Metropolis dynamics of the Lifson–Roig helix–coil model

Each residue of an infinite chain is coil (c) or helical (h). A configuration's weight has a factor 1/5 for each h that is next to a c. Each site flips at the rate min(1, new weight/old weight). Bound the generator's gap Δ in equilibrium.

All bounds are rounded outwards (lower ones down, upper ones up). The percentage width comes from the printed bounds, as does the percentage after “at least”, which is rounded down.

Minus the generator is H = Σhᵢ, where hᵢ flips site i (the dot), and is a projector times the sum g of its two rates:
context | c → h | h → c | g
cc·cc cc·ch cc·hc ch·cc ch·ch hc·cc hc·ch hc·hc | 1/5 | 1 | 6/5
cc·hh ch·hc hc·hh hh·cc hh·ch | 1 | 1 | 2
ch·hh hh·hc | 1 | 1/5 | 6/5
hh·hh | 1 | 1/25 | 26/25

Path coupling gives Δ ≥ κ if a one-site difference between two copies always heals faster, by κ, than it spreads. It spreads to a neighbour at the difference of that neighbour's two flip rates. The worst contexts, one for each net rate:
context | healing rate | spreading rates at offsets −2,−1,1,2 | net
hhhh·hhhh | 26/25 | 4/25, 24/25, 24/25, 4/25 | −6/5
ccch·hhhc | 6/5 | 4/5, 0, 24/25, 4/5 | −34/25
cchh·hhhc | 26/25 | 0, 4/5, 24/25, 4/5 | −38/25
chhh·hhhh | 26/25 | 4/5, 24/25, 24/25, 4/25 | −46/25
chhh·hhhc | 26/25 | 4/5, 24/25, 24/25, 4/5 | −62/25
So it fails.

On 2 free sites (in parentheses) between fixed ones, the slowest blocks of H are
cc(cc,ch,hc,hh)cc (and 3 more with this spectrum): [[2,−1,−1,0], [−5,6,0,−1], [−5,0,6,−1], [0,−5,−5,10]]/5, eigenvalues 0, 6/5 (×2), 12/5
cc(cc,ch,hc,hh)hc (and 3 more with this spectrum): [[2,−1,−1,0], [−5,10,0,−5], [−5,0,10,−5], [0,−5,−5,10]]/5, characteristic polynomial x(x − 2)(5x² − 22x + 16), eigenvalues 0, (11 − √41)/5, 2, (11 + √41)/5
ch(cc,ch,hc,hh)hc: [[2,−1,−1,0], [−5,10,0,−5], [−5,0,10,−5], [0,−1,−1,2]]/5, eigenvalues 0, 2/5, 2, 12/5
ch(cc,ch,hc,hh)hh (and 1 more with this spectrum): [[30,−25,−5,0], [−25,50,0,−25], [−25,0,50,−25], [0,−5,−1,6]]/25, characteristic polynomial x(x − 2)(125x² − 430x + 216), eigenvalues 0, (43 − √769)/25, 2, (43 + √769)/25
hh(cc,ch,hc,hh)hh: [[50,−25,−25,0], [−25,50,0,−25], [−25,0,50,−25], [0,−1,−1,2]]/25, characteristic polynomial x(x − 2)(25x² − 102x + 56), eigenvalues 0, (51 − √1201)/25, 2, (51 + √1201)/25

On 3 free sites, the slowest blocks of H are
ch(ccc,cch,chc,chh,hcc,hch,hhc,hhh)hc: [[15,−5,−5,0,−5,0,0,0], [−25,55,0,−25,0,−5,0,0], [−25,0,75,−25,0,0,−25,0], [0,−25,−25,75,0,0,0,−25], [−25,0,0,0,55,−5,−25,0], [0,−25,0,0,−25,75,0,−25], [0,0,−25,0,−25,0,75,−25], [0,0,0,−5,0,−1,−5,11]]/25, characteristic polynomial x(5x² − 26x + 28)(625x⁵ − 7650x⁴ + 33920x³ − 66448x² + 54592x − 12768), eigenvalues 0, 0.375, (13 − √29)/5, 1.54, 2.24, …
ch(ccc,cch,chc,chh,hcc,hch,hhc,hhh)hh (and 1 more with this spectrum): [[35,−25,−5,0,−5,0,0,0], [−25,55,0,−25,0,−5,0,0], [−25,0,75,−25,0,0,−25,0], [0,−25,−5,55,0,0,0,−25], [−25,0,0,0,75,−25,−25,0], [0,−25,0,0,−25,75,0,−25], [0,0,−25,0,−25,0,75,−25], [0,0,0,−5,0,−1,−1,7]]/25, characteristic polynomial x(5x² − 26x + 28)(625x⁵ − 8050x⁴ + 38080x³ − 80864x² + 73440x − 19360), eigenvalues 0, 0.429, (13 − √29)/5, 1.91, 2.26, …

A short certificate, checked exactly, is M = 0.5{h₁,h₂} + 0.5{h₂,h₃} + {h₁,h₃} + ΣᵢΣ_P aᵢ(P) g(P) Pᵢ ≥ 0, where h = Σg(P) P, with one projector P for each context:
context | g | a₁, a₂, a₃ | g − Σa
cc·cc | 6/5 | 0.5, 0.1, 0.5 | 0.1
cc·ch | 6/5 | −0.4, 1.15, 0.35 | 0.1
cc·hc | 6/5 | 0.1, 0.8, 0.2 | 0.1
cc·hh | 2 | 0.55, 0.7, 0.65 | 0.1
ch·cc | 6/5 | 0.2, 0.8, 0.1 | 0.1
ch·ch, hc·hc | 6/5 | 0.2, 0.6, 0.3 | 0.1
ch·hc | 2 | 1.45, −0.95, 1.4 | 0.1
ch·hh | 6/5 | 0.41, −0.2, 0.89 | 0.1
hc·cc | 6/5 | 0.4, 1.15, −0.45 | 0.1
hc·ch | 6/5 | −0.4, 2, −0.5 | 0.1
hc·hh | 2 | 0.55, 0.82, 0.53 | 0.1
hh·cc | 2 | 0.65, 0.7, 0.55 | 0.1
hh·ch | 2 | 0.55, 0.8, 0.55 | 0.1
hh·hc | 6/5 | 0.9, −0.22, 0.42 | 0.1
hh·hh | 26/25 | 0.25, 0.4, 0.29 | 0.1
The anticommutators have total weight 1 at each distance up to 2, as in H², and farther terms commute and have products ≥ 0. So the translates of M add up to at most H² − 0.1H, and Δ ≥ 0.1.

The transfer matrix on cc, ch, hc, hh is [[5,5,0,0], [0,0,1,1], [5,5,0,0], [0,0,1,5]]/5. From x(25x³ − 50x² + 20x + 4) = 0 its top eigenvalue is 1.273, with left vector (1, 1, 0.2725, 0.7339) and right (1, 0.2725, 1, 0.7339). Unrounded, these give P(ccc) = 0.3771, P(cch) = 0.1028, P(chc) = 0.0754, P(chh) = 0.0554, P(hcc) = 0.1028, P(hch) = 0.0280, P(hhc) = 0.0554, P(hhh) = 0.2031.

Upper bounds. A test function Σₓe^(ikx)uₓ gives Δ ≤ f/S, its Dirichlet form over its variance, per site. Below, [w] is 1 where the string w occurs and 0 elsewhere. For u = [hhh] at k = 0, f sums probability × rate × |change|² over one direction of each move that contributes: c(h→c)hh 0.0435 × 1 × 1; ch(h→c)hc 0.00932 × 1 × 1; ch(h→c)hh 0.0342 × 1/5 × 4; hh(h→c)c 0.0435 × 1 × 1; hh(h→c)hc 0.0342 × 1/5 × 4; hh(h→c)hh 0.125 × 1/25 × 9. S is the Fourier sum of the covariances at all distances, and both come from unrounded values. The best few distinct bounds from each length of string, with k the best multiple of π/2 or π/3 for each u:
u | mean | covariance at distance 0, 1, … | k | S | f | Δ ≤
[c] | 0.611 | 0.238, 0.107, 0.0796 | 0 | 0.953 | 0.214 | 0.225
[cc] | 0.480 | 0.250, 0.147, 0.0660 | 0 | 0.985 | 0.412 | 0.419
[hh] | 0.258 | 0.192, 0.136, 0.0928 | 0 | 1.054 | 0.2228 | 0.212
[ccc] | 0.377 | 0.235, 0.154, 0.0907 | 0 | 0.997 | 0.611 | 0.613
[hhh] | 0.203 | 0.162, 0.118, 0.0842 | 0 | 0.931 | 0.196 | 0.211
[hhhh] | 0.160 | 0.134, 0.100, 0.0731, 0.0520 | 0 | 0.809 | 0.180 | 0.223
Optimizing u on 3, 4, 5, 7, 9 sites (4, 8, 16, 64, 256 parameters, 0.5 s) gives Δ ≤ 0.185, 0.179, 0.178, 0.177, 0.177 at k = 0.

Lower bounds. Let εₘ be the least nonzero level of m consecutive terms with the worst fixed boundary. Terms more than 2 apart commute, so their products are ≥ 0, and ‖h‖ ≤ 2. Squaring the block and adding its translates, as Knabe did, then gives Δ ≥ (mεₘ − 2² × 2)/(m − 2), which no length below makes positive. More flexibly, a semidefinite program makes Σᵢⱼhᵢhⱼ/(m − |i − j|) − γΣhᵢ/m + Y⊗1 − 1⊗Y ≥ 0 on the block, where Y acts on the excited states of m − 1 terms, within each class of strings that they connect. Over all translates Y cancels and only distant products are missing, so H² ≥ γH and Δ ≥ γ.
m | largest matrix | εₘ ≥ | that boundary | unknowns in Y | γ | seconds
3 | 8 | 0.3748 | ch…hc | 96 | 0.114 | 0.08
4 | 16 | 0.3117 | ch…hc | 448 | 0.137 | 0.2
5 | 32 | 0.2763 | ch…hc | 1920 | 0.148 | 2
6 | 64 | 0.2538 | ch…hc | 7936 | 0.156 | 103
7 | 128 | 0.2378 | ch…hh | – | not run | 0.09
8 | 256 | 0.2214 | hh…hh | – | not run | 0.4

What mattered at m = 5. Each version of that inequality is limited by a worst block state (uncertified), whose products at distance 0, 1, … add up to about the best γ, in units of its energy. With Y = 0 it has 16.5, 20.0, 27.0, 20.0, 16.5% of its energy on successive terms, whereas Y forces equal shares.
version | % of its energy in the leading contexts | products by distance | γ
Y = 0 | ch·hh: 14, hh·hc: 14, hh·hh: 11, hc·hh: 10, the rest: 51 | 1.520, −1.171, −0.500, 0.009, 0.0001 | none
no products beyond distance 2 | hh·hh: 42.3, cc·hh: 9.5, hh·cc: 9.5, hc·hh: 8.9, the rest: 29.8 | 1.446, −1.027, −0.302 | 0.116
full | hh·hh: 30, cc·hh: 15, hh·cc: 15, hc·hh: 8, the rest: 32 | 1.541, −1.120, −0.291, 0.013, 0.005 | 0.148

So 0.156 ≤ Δ ≤ 0.177, a width of 12% of the upper bound. The level ε₈ exceeds Δ by at least 25%.